H₅⁴⁺ as a regular pentagon, lowest π state: a lower bound from the local energy, built term by term

An electron moves around these fixed nuclei, with positions (x, y, z) in bohr:
  1: charge 1 at (6.81, 0, 0)
  2: charge 1 at (2.1, 6.47, 0)
  3: charge 1 at (−5.51, 4, 0)
  4: charge 1 at (−5.51, −4, 0)
  5: charge 1 at (2.1, −6.47, 0)
E is the lowest level that is odd in z. In atomic units, without the constant repulsion between the nuclei, H = −∇²/2 + V, where V is the sum over the nuclei of −(charge)/(distance from the nucleus). The lowest such state is χ = z times a positive function, as it has no nodes beyond those that its symmetry forces. Since ∇²χ = 0, ∇²(χf) = χΔf, where Δf = ∇²f + 2∇χ·∇f/χ.
A variational calculation with many Gaussians gives E ≈ −0.5636 (computed). The task is to prove a lower bound without a basis set.

Terms that are alike share a coefficient, and are written as sums:
  Σ is over all the nuclei
  Σ_K is over the pairs (1, 2), (1, 5), (2, 3), (3, 4) and (4, 5), 8.0 apart
Inside a sum, a is the electron's distance from the first nucleus and b from the second. So |∇a| = 1 and Δa = 4/a, and c = ∇a·∇b is the cosine of the angle between the directions to the two nuclei. Also r² = x² + y² + z².

The local energy of φ = χ exp(−S) is
  W = Hφ/φ = V + ΔS/2 − |∇S|²/2.
For any state ψ of this symmetry, integration by parts gives ⟨ψ|H − W|ψ⟩ = ∫|∇ψ − ψ∇φ/φ|²/2 ≥ 0, so E ≥ inf W (Barta's inequality). Here S must be finite inside the region. It may have cusps, but no kink across a surface, which would add a delta function to W. W is concave in the coefficients of S, so optimizing them is a convex problem with one constraint for each configuration, and only a few constraints are active. Adding a multiple of f to S changes W at the rate Δf/2 − ∇S·∇f. It can raise the best bound by at most its coefficient times the sum of these rates, weighted by the active constraints' Lagrange multipliers. Limits are for ε → 0⁺. Where W diverges, the constraint is that its leading coefficient is not negative, and the rates are those of that coefficient. The rates use the printed coefficients. Multipliers and optimized values are only computed. The multipliers add up to 1, apart from those where W diverges, and negligible ones are left out. “Proved” means that W ≥ the bound was verified for all configurations by interval arithmetic on boxes, with 1/r as a coordinate far away, and with each pole bounded through its coefficient. Proved bounds are rounded down, and the gaps and their percentages come from the bounds and E as printed.

Start with S = α Σ(a), a product of orbitals on all the nuclei. W's poles at the nuclei must not be negative, so α ≥ 1/2. But far away all the ∇a are parallel, so |∇S|² tends to at least 25/4, and the best bound is only −25/8. S needs each cusp only near its own nucleus.

Each new term comes from a scan of simple ones, with additive constants sized from the variational calculation. Every candidate in turn is added, with all the coefficients roughly optimized, and one is picked by how close its bound comes to the computed E, with a penalty for a long formula. The other candidates shown are sampled afterwards, favouring those that gain, but leaving out any that beat it or nearly tie. Pairs of the candidates shown are tried too, though some may be skipped. A pair is kept only if it looks clearly better than those tried that include the term picked and have no tiny coefficient. The search also tries dropping a term that it added earlier, or changing any additive constant in it. These tries are reported only when they are adopted.

Round 1. About 60 candidates are tried for a term βf, including these:
  f = ln(Σ(exp(−0.25a))), for which, with m for the sum, ∇m = Σ((−0.25 exp(−0.25a))∇a), Δm = Σ((0.0625 − 1/a) exp(−0.25a)) and Δf = Δm/m − |∇m|²/m².
  f = 1/Σ(a), for which, with m for the sum, ∇m = Σ((1)∇a), Δm = Σ(4/a) and Δf = 2|∇m|²/m³ − Δm/m².
  f = Σ(1/(5 + a²)), Δf = Σ(8a²/(5 + a²)³ − 10/(5 + a²)²).
  f = ln(Σ(1/(100 + a²))), for which, with m for the sum, ∇m = Σ((−2a/(100 + a²)²)∇a), Δm = Σ(8a²/(100 + a²)³ − 10/(100 + a²)²) and Δf = Δm/m − |∇m|²/m².
  f = Σ_K((a − b)²/(a + b)²), Δf = Σ_K(8(a − b)/(a(a + b)²) − 8(a − b)/(b(a + b)²) + 4(1 − c)/(a + b)² − 8(a − b)²/(a(a + b)³) − 8(a − b)²/(b(a + b)³) + 12(1 + c)(a − b)²/(a + b)⁴).
With all the coefficients optimized again:
  f | best β | bound
  ln(Σ(exp(−0.25a))) | −2.8 | −0.576
  1/Σ(a) | −200 | −2.163
  Σ(1/(5 + a²)) | no gain (meaning under about 1% of what is left to gain)
  ln(Σ(1/(100 + a²))) | no gain
  Σ_K((a − b)²/(a + b)²) | −1.3 | −0.668
Keep ln(Σ(exp(−0.25a))), so that S = α Σ(a) + β ln(Σ(exp(−0.25a))).
With β = −2.8 and α = 0.029, E ≥ −0.5771 is proved, which leaves a gap of 0.014 to the computed E.
At the optimum, the active constraints are:
  (1) (0, 0, 3.1), 7.5 from nuclei 1, 2, 3, 4 and 5: multiplier 0.75
  (2) (2.8, 8.6, 0), 2.2 from nucleus 2: multiplier 0.25

Round 2. About 55 candidates are tried for a term γf, including these:
  f = √(50 + r²), Δf = 5/√(50 + r²) − r²/((50 + r²)√(50 + r²)).
  f = ln(50 + r²), Δf = 10/(50 + r²) − 4r²/(50 + r²)².
  f = z²/(20 + r²)², Δf = 6/(20 + r²)² − 36z²/(20 + r²)³ + 24r²z²/(20 + r²)⁴.
One more from the sample is left out, because its weighted sum of rates is unreliable.
With all the coefficients optimized again:
  f | rates at (1), (2) | weighted sum | best γ | bound
  √(50 + r²) | 0.173, −0.426 | 0.023 | 0.54 | −0.5671
  ln(50 + r²) | 0.042, −0.079 | 0.012 | 0.80 | −0.5722
  z²/(20 + r²)² | −0.0027, 0.00029 | −0.0020 | −0.26 | −0.5761
Keep √(50 + r²), so that S = α Σ(a) + β ln(Σ(exp(−0.25a))) + γ√(50 + r²).
With γ = 0.5, β = −3.37 and α = −0.096, E ≥ −0.5672 is proved, which leaves a gap of 0.0036.
At the optimum, the active constraints are:
  (1) (−4.1, 0, 3.4), 5.4 from nuclei 3 and 4: multiplier 0.85
  (2) (−7.7, 3.2, 0), 2.3 from nucleus 3: multiplier 0.15

Round 3. About 55 candidates are tried for a term δf, including these:
  f = Σ_K((a − b)²/(a + b)²).
  f = Σ(ln(5 + a)), Δf = Σ(4/(a(5 + a)) − 1/(5 + a)²).
  f = Σ_K(ln(20 + ab)), Δf = Σ_K(4a/(b(20 + ab)) + 4b/(a(20 + ab)) + 2c/(20 + ab) − a²/(20 + ab)² − b²/(20 + ab)² − 2abc/(20 + ab)²).
  f = √(5 + r²), Δf = 5/√(5 + r²) − r²/((5 + r²)√(5 + r²)).
  f = √(20 + r²), Δf = 5/√(20 + r²) − r²/((20 + r²)√(20 + r²)).
With all the coefficients optimized again:
  f | rates at (1), (2) | weighted sum | best δ | bound
  Σ_K((a − b)²/(a + b)²) | 0.022, −0.022 | 0.015 | 0.034 | −0.5667
  Σ(ln(5 + a)) | 0.0039, −0.052 | −0.0045 | −0.26 | −0.5661
  Σ_K(ln(20 + ab)) | 0.0070, −0.11 | −0.011 | −0.072 | −0.5663
  √(5 + r²) | 0.031, −0.36 | −0.028 | −0.021 | −0.5665
  √(20 + r²) | 0.044, −0.32 | −0.011 | −0.091 | −0.5662
Some of their pairs, including the one that looked best, as δf + ηg:
  f | g | best δ, η | bound
  Σ(ln(5 + a)) | Σ_K(ln(20 + ab)) | −0.19, −0.034 | −0.5661
  Σ_K(ln(20 + ab)) | √(20 + r²) | −0.076, −0.053 | −0.5659
  Σ(ln(5 + a)) | √(5 + r²) | −0.16, −0.014 | −0.5660
  Σ_K((a − b)²/(a + b)²) | √(20 + r²) | 0.038, −0.088 | −0.5656
Keep Σ_K((a − b)²/(a + b)²) and √(20 + r²), so that S = α Σ(a) + β ln(Σ(exp(−0.25a))) + γ√(50 + r²) + δ Σ_K((a − b)²/(a + b)²) + η√(20 + r²).
With η = −0.09, δ = 0.038, γ = 0.67, β = −3.516 and α = −0.1133, E ≥ −0.56568 is proved, which leaves a gap of 0.0021.
At the optimum, the active constraints are:
  (1) (−0.3, 0, 5.6), 8.6 from nuclei 3 and 4: multiplier 0.36
  (2) (−3.5, 0, 0), 4.5 from nuclei 3 and 4: multiplier 0.27
  (3) (−7.6, 3.1, 0), 2.3 from nucleus 3: multiplier 0.19
  (4) (−2.6, 1.7, 4.5), 5.8 from nucleus 3: multiplier 0.18
  (5) (2.1 + ε, 6.47, 0), on nucleus 2: εW → 2α − 0.371β − 2δ − 1 (to three digits), multiplier 0.0039

Round 4. About 35 candidates are tried for a term ζf, including these:
  f = ln(Σ(1/(2 + a)²)), for which, with m for the sum, ∇m = Σ((−2/(2 + a)³)∇a), Δm = Σ(6/(2 + a)⁴ − 8/(a(2 + a)³)) and Δf = Δm/m − |∇m|²/m².
  f = Σ_K(1/(a² + b²)), Δf = Σ_K(−20/(a² + b²)² + 8a²/(a² + b²)³ + 8b²/(a² + b²)³ + 16abc/(a² + b²)³).
  f = ln(Σ(exp(−0.4a))), for which, with m for the sum, ∇m = Σ((−0.4 exp(−0.4a))∇a), Δm = Σ((0.16 − 1.6/a) exp(−0.4a)) and Δf = Δm/m − |∇m|²/m².
  f = ln(Σ(1/(2 + a))), for which, with m for the sum, ∇m = Σ((−1/(2 + a)²)∇a), Δm = Σ(2/(2 + a)³ − 4/(a(2 + a)²)) and Δf = Δm/m − |∇m|²/m².
  f = Σ_K((a − b)⁴), Δf = Σ_K(16(a − b)³/a − 16(a − b)³/b + 24(1 − c)(a − b)²).
  f = ln(Σ(1/(10 + a²))), for which, with m for the sum, ∇m = Σ((−2a/(10 + a²)²)∇a), Δm = Σ(8a²/(10 + a²)³ − 10/(10 + a²)²) and Δf = Δm/m − |∇m|²/m².
With all the coefficients optimized again:
  f | rates at (1), (2), (3), (4), (5) | weighted sum | best ζ | bound
  ln(Σ(1/(2 + a)²)) | 0.041, −0.052, −0.015, 0.032, −1.8 | −0.0034 | −0.14 | −0.56535
  Σ_K(1/(a² + b²)) | 0.0018, −0.0066, 0.0012, 0.0015, 0 | −0.00064 | −0.47 | −0.56551
  ln(Σ(exp(−0.4a))) | 0.095, −0.088, −0.068, 0.057, −0.73 | 0.0049 | 0.075 | −0.56543
  ln(Σ(1/(2 + a))) | 0.018, −0.030, 0.0018, 0.012, −0.60 | −0.0015 | −0.36 | −0.56541
  Σ_K((a − b)⁴) | 0.91, 140, −1500, 120, −8200 | −260 | −0.0000019 | −0.56530
  ln(Σ(1/(10 + a²))) | 0.045, −0.059, −0.045, 0.033, 0 | −0.0023 | no gain
Keep Σ_K((a − b)⁴), so that S = α Σ(a) + β ln(Σ(exp(−0.25a))) + γ√(50 + r²) + δ Σ_K((a − b)²/(a + b)²) + η√(20 + r²) + ζ Σ_K((a − b)⁴).
With ζ = −0.000002, η = −0.1, δ = 0.042, γ = 0.7, β = −3.51 and α = −0.1159, E ≥ −0.56535 is proved, which leaves a gap of 0.0018.
At the optimum, the active constraints are:
  (1) (−4.1, 2.9, 4.2), 4.6 from nucleus 3: multiplier 0.67
  (2) (−3.5, 0, 0), 4.5 from nuclei 3 and 4: multiplier 0.25
  (3) (−7.8, 3.4, 0), 2.4 from nucleus 3: multiplier 0.08
  (4) (2.1 + ε, 6.47, 0), on nucleus 2: εW → 2α − 0.371β − 2δ − 8200ζ − 1 (to three digits), multiplier 0.01

Round 5. About 25 candidates are tried for a term κf, including these:
  f = z²/(20 + r²)².
  f = z²/√(5 + r²), Δf = −9z²/((5 + r²)√(5 + r²)) + 3r²z²/((5 + r²)²√(5 + r²)) + 6/√(5 + r²).
  f = z²/(5 + r²)², Δf = 6/(5 + r²)² − 36z²/(5 + r²)³ + 24r²z²/(5 + r²)⁴.
  f = Σ_K(1/(a² + b²)).
With all the coefficients optimized again:
  f | rates at (1), (2), (3), (4) | weighted sum | best κ | bound
  z²/(20 + r²)² | −0.00025, 0.0029, 0.00035, 0 | 0.00059 | 1.0 | −0.56489
  z²/√(5 + r²) | −0.23, 0.72, 0.34, 0 | 0.053 | 0.0049 | −0.56515
  z²/(5 + r²)² | 0.000047, 0.010, 0.00050, 0 | 0.0026 | 0.059 | −0.56517
  Σ_K(1/(a² + b²)) | 0.0017, −0.0066, 0.0018, 0 | −0.00037 | −0.67 | −0.56515
Keep z²/(20 + r²)², so that S = α Σ(a) + β ln(Σ(exp(−0.25a))) + γ√(50 + r²) + δ Σ_K((a − b)²/(a + b)²) + η√(20 + r²) + ζ Σ_K((a − b)⁴) + κz²/(20 + r²)².
With κ = 1, ζ = −0.0000022, η = −0.15, δ = 0.043, γ = 0.816, β = −3.584 and α = −0.1297, E ≥ −0.56496 is proved, which leaves a gap of 0.0014.

In all, S = −0.1297 Σ(a) − 3.584 ln(Σ(exp(−0.25a))) + 0.816√(50 + r²) + 0.043 Σ_K((a − b)²/(a + b)²) − 0.15√(20 + r²) − 0.0000022 Σ_K((a − b)⁴) + z²/(20 + r²)²
gives E ≥ −0.56496. The gap is 0.24% of the binding energy, −E.